Interstitial ordering on the fcc lattice, with V₁, V₂ and V₃

The infinite fcc lattice consists of the integer points (x, y, z) with x + y + z even, with metric R² = x² + y² + z². Each site has an occupation n = 0 or 1, and H = Σ V nᵢnⱼ, counting each pair once, with couplings labelled by symmetry class. The particles model guest atoms in the octahedral holes of an fcc host, ignoring any lower symmetry of the host.

class | R² | example | pairs per site
1 | 2 | (0,0,0) to (1,1,0) | 6
2 | 4 | (0,0,0) to (2,0,0) | 3
3 | 6 | (0,0,0) to (2,1,1) | 12

Bound the least energy per site E₀ at each filling θ from 0 to 1/3, for (V₁, V₂, V₃) = (8, 3, 7) and (20, 5, 9).

With spatial averages θ = ⟨n⟩ and P = ⟨nᵢnⱼ⟩, the energy per site is E = 6V₁P₁ + 3V₂P₂ + 12V₃P₃. An inequality that holds in every state of a small cluster can be averaged over all the cluster's symmetry images. That makes it a linear constraint on these moments in any configuration, periodic or not. Below, a, b, c, … are the values on a cluster's sites, in order, and brackets give the classes of their pairs. Coexisting domains of two structures attain the chord between their points (θ, E). Kanamori's method proves a chord to be E₀ by writing E minus the chord as a sum of nonnegative terms.

For (8, 3, 7), E = 48P₁ + 9P₂ + 84P₃. A search of periodic cells suggests these structures, with moments (θ, P₁, P₂, P₃):
I: the empty lattice; (0, 0, 0, 0); E = 0
II: particles only at (0,0,0), with periods (2,2,0), (2,0,2), (0,2,2) (8-site cell); (1/8, 0, 0, 0); E = 0
III: particles only at (0,0,0), with periods (2,0,0), (0,2,0), (0,0,2) (4-site cell); (1/4, 0, 1/4, 0); E = 9/4
IV: particles only where z ≡ 0 mod 3 (3-site cell); (1/3, 1/9, 2/9, 0); E = 22/3

Chord I–II is exact, as E = 48P₁ + 9P₂ + 84P₃ ≥ 0.
On the 8-site cluster a (1,0,−1), b (1,−1,0), c (0,0,0), d (2,0,0), e (1,1,0), f (0,−1,1), g (1,0,1), k (0,1,1) [ab, ac, ad, ae, bc, bd, bf, bg, ce, cf, cg, ck, de, dg, eg, ek, fg, gk in class 1; ag, be, cd, fk in 2; af, ak, bk, df, dk, ef in 3], the integer N = a+b+c+d+e+f+g+k has ⟨N⟩ = 8θ and ⟨N²⟩ = 8θ + 36P₁ + 8P₂ + 12P₃, so (N−1)(N−2) ≥ 0 gives L₁ = 1 − 8θ + 18P₁ + 4P₂ + 6P₃ ≥ 0.
Chord II–III is exact, as E − (18θ − 9/4) = (9/4)L₁ + (15/2)P₁ + (141/2)P₃ ≥ 0.
On the right triangle a (0,0,0), b (2,0,0), c (0,1,1) [ac in 1; ab in 2; bc in 3], (b+c−a)(b+c−a−1) ≥ 0 gives L₂ = θ − P₁ − P₂ + P₃ ≥ 0.
On a (0,0,0), b (1,1,0), c (2,1,1), d (1,2,1), e (0,0,2) [ab, bc, bd, cd in 1; ae in 2; ac, ad, be, ce, de in 3], N = a+b+c+d+e has ⟨N⟩ = 5θ and ⟨N²⟩ = 5θ + 8P₁ + 2P₂ + 10P₃, so (N−1)(N−2) ≥ 0 gives L₃ = 1 − 5θ + 4P₁ + P₂ + 5P₃ ≥ 0.
Chord III–IV is exact, as E − (61θ − 13) = 4L₂ + 13L₃ + 15P₃ ≥ 0.

So at chemical potential μ the ground state has θ = 1/8 for 0 < μ < 18 and θ = 1/4 for 18 < μ < 61. A linear program at fixed θ also bounds E₀, starting from the range that the one-site moment leaves each term alone (Fréchet's inequalities). The table gives its bound at the θ of II, III and IV as larger clusters are admitted, and the worst gap there, relative to the 25/3 by which IV beats a random arrangement with the same θ, which has E = 47/3.

θ | 1/8 | 1/4 | 1/3 | gap
each term alone (Fréchet) | 0 | 0 | 0 | 88%
plus L on ≤ 3 sites | 0 | 0 | 0 | 88%
plus L on ≤ 5 sites | 0 | 9/4 | 22/3 | 0
plus L on ≤ 8 sites | 0 | 9/4 | 22/3 | 0

For (20, 5, 9), E = 120P₁ + 15P₂ + 108P₃. The candidates are:
I: θ = 0, E = 0
II: θ = 1/8, E = 0
III: θ = 1/4, E = 15/4
V: particles only at (0,0,0), (1,0,1), (1,0,3), with periods (2,2,0), (2,0,2), (0,2,2) (8-site cell); (3/8, 1/12, 1/4, 1/12); E = 91/4

Chord I–II is exact, as E = 120P₁ + 15P₂ + 108P₃ ≥ 0.
Chord II–III is exact, as E − (30θ − 15/4) = (15/4)L₁ + (105/2)P₁ + (171/2)P₃ ≥ 0.
On the tetrahedron a (0,−1,−1), b (2,0,0), c (1,1,0), d (1,0,1) [bc, bd, cd in 1; ab, ac, ad in 3], N = a+b+c+d has ⟨N⟩ = 4θ and ⟨N²⟩ = 4θ + 6P₁ + 6P₃, so (N−1)(N−2) ≥ 0 gives L₄ = 1 − 4θ + 3P₁ + 3P₃ ≥ 0.
On a (1,0,−1), b (0,1,−1), c (2,1,−1), d (1,2,−1), e (0,0,0), f (2,0,0), g (−1,1,0), k (1,1,0), l (3,1,0), m (0,2,0), o (2,2,0), p (1,0,1), r (0,1,1), s (2,1,1), t (1,2,1), add these lines, whose means follow the arrows:
  −8(a + b + c + d + e + f + g + l + m + o + p + r + s + t) − 16k → −128θ
  4(ak + bg + bk + ck + cl + dk + eg + ek + fk + fl + gm + gr + km + ko + kp + kr + ks + kt + lo + ls) + 2(be + bm + cf + co + er + fs + mr + os) + ab + ac + ae + af + bd + cd + dm + do + ep + fp + mt + ot + pr + ps + rt + st → 112P₁
  2(br + cs + em + fo + gk + kl) + ad + ap + dt + pt → 16P₂
  3(am + ao + ar + as + bp + bt + cp + ct + de + df + dr + ds + et + ft + mp + op) + 2(ag + al + bf + bo + ce + cm + dg + dl + es + fr + gp + gt + lp + lt + ms + or) → 80P₃
Over 2¹⁵ states the least sum is −28, so L₅ = 7 − 32θ + 28P₁ + 4P₂ + 20P₃ ≥ 0.
On a (0,0,−2), b (0,−1,−1), c (−1,0,−1), d (1,0,−1), e (0,1,−1), f (0,−2,0), g (−1,−1,0), k (1,−1,0), l (−2,0,0), m (2,0,0), o (−1,1,0), p (1,1,0), r (0,2,0), s (0,−1,1), t (−1,0,1), u (1,0,1), v (0,1,1), w (0,0,2), add:
  −2(a + f + l + m + r + w) − 4(b + c + d + e + g + k + o + p + s + t + u + v) → −60θ
  ab + ac + ad + ae + bc + bd + bf + bg + bk + ce + cg + cl + co + de + dk + dm + dp + eo + ep + er + fg + fk + fs + gl + gs + gt + km + ks + ku + lo + lt + mp + mu + or + ot + ov + pr + pu + pv + rv + st + su + sw + tv + tw + uv + uw + vw → 48P₁
  be + bs + cd + ct + du + ev + gk + go + kp + op + sv + tu → 12P₂
  ag + ak + ao + ap + bl + bm + bo + bp + bt + bu + cf + ck + cp + cr + cs + cv + df + dg + do + dr + ds + dv + eg + ek + el + em + et + eu + ft + fu + gu + gv + gw + kt + kv + kw + ls + lv + ms + mv + os + ou + ow + ps + pt + pw + rt + ru → 48P₃
Over 2¹⁸ states the least sum is −12, so L₆ = 1 − 5θ + 4P₁ + P₂ + 4P₃ ≥ 0.
On a cluster of 14 sites, optimized weights (not listed), checked on all 2¹⁴ states, give L₇ = 52 − 242θ + 171P₁ + 48P₂ + 154P₃ ≥ 0.
Chord III–V is not proved: E − (152θ − 1519/44) = (1171/77)L₄ + (411/308)L₅ + (456/77)L₆ + (6/77)L₇ ≥ 0 falls 3/11 short, at moments (15/44, 5/66, 29/132, 1/22) for which no structure was found.
So θ = 1/8 for 0 < μ < 30. This leaves out the structures next to an unproved chord.

The searches whose results were kept took 3 s.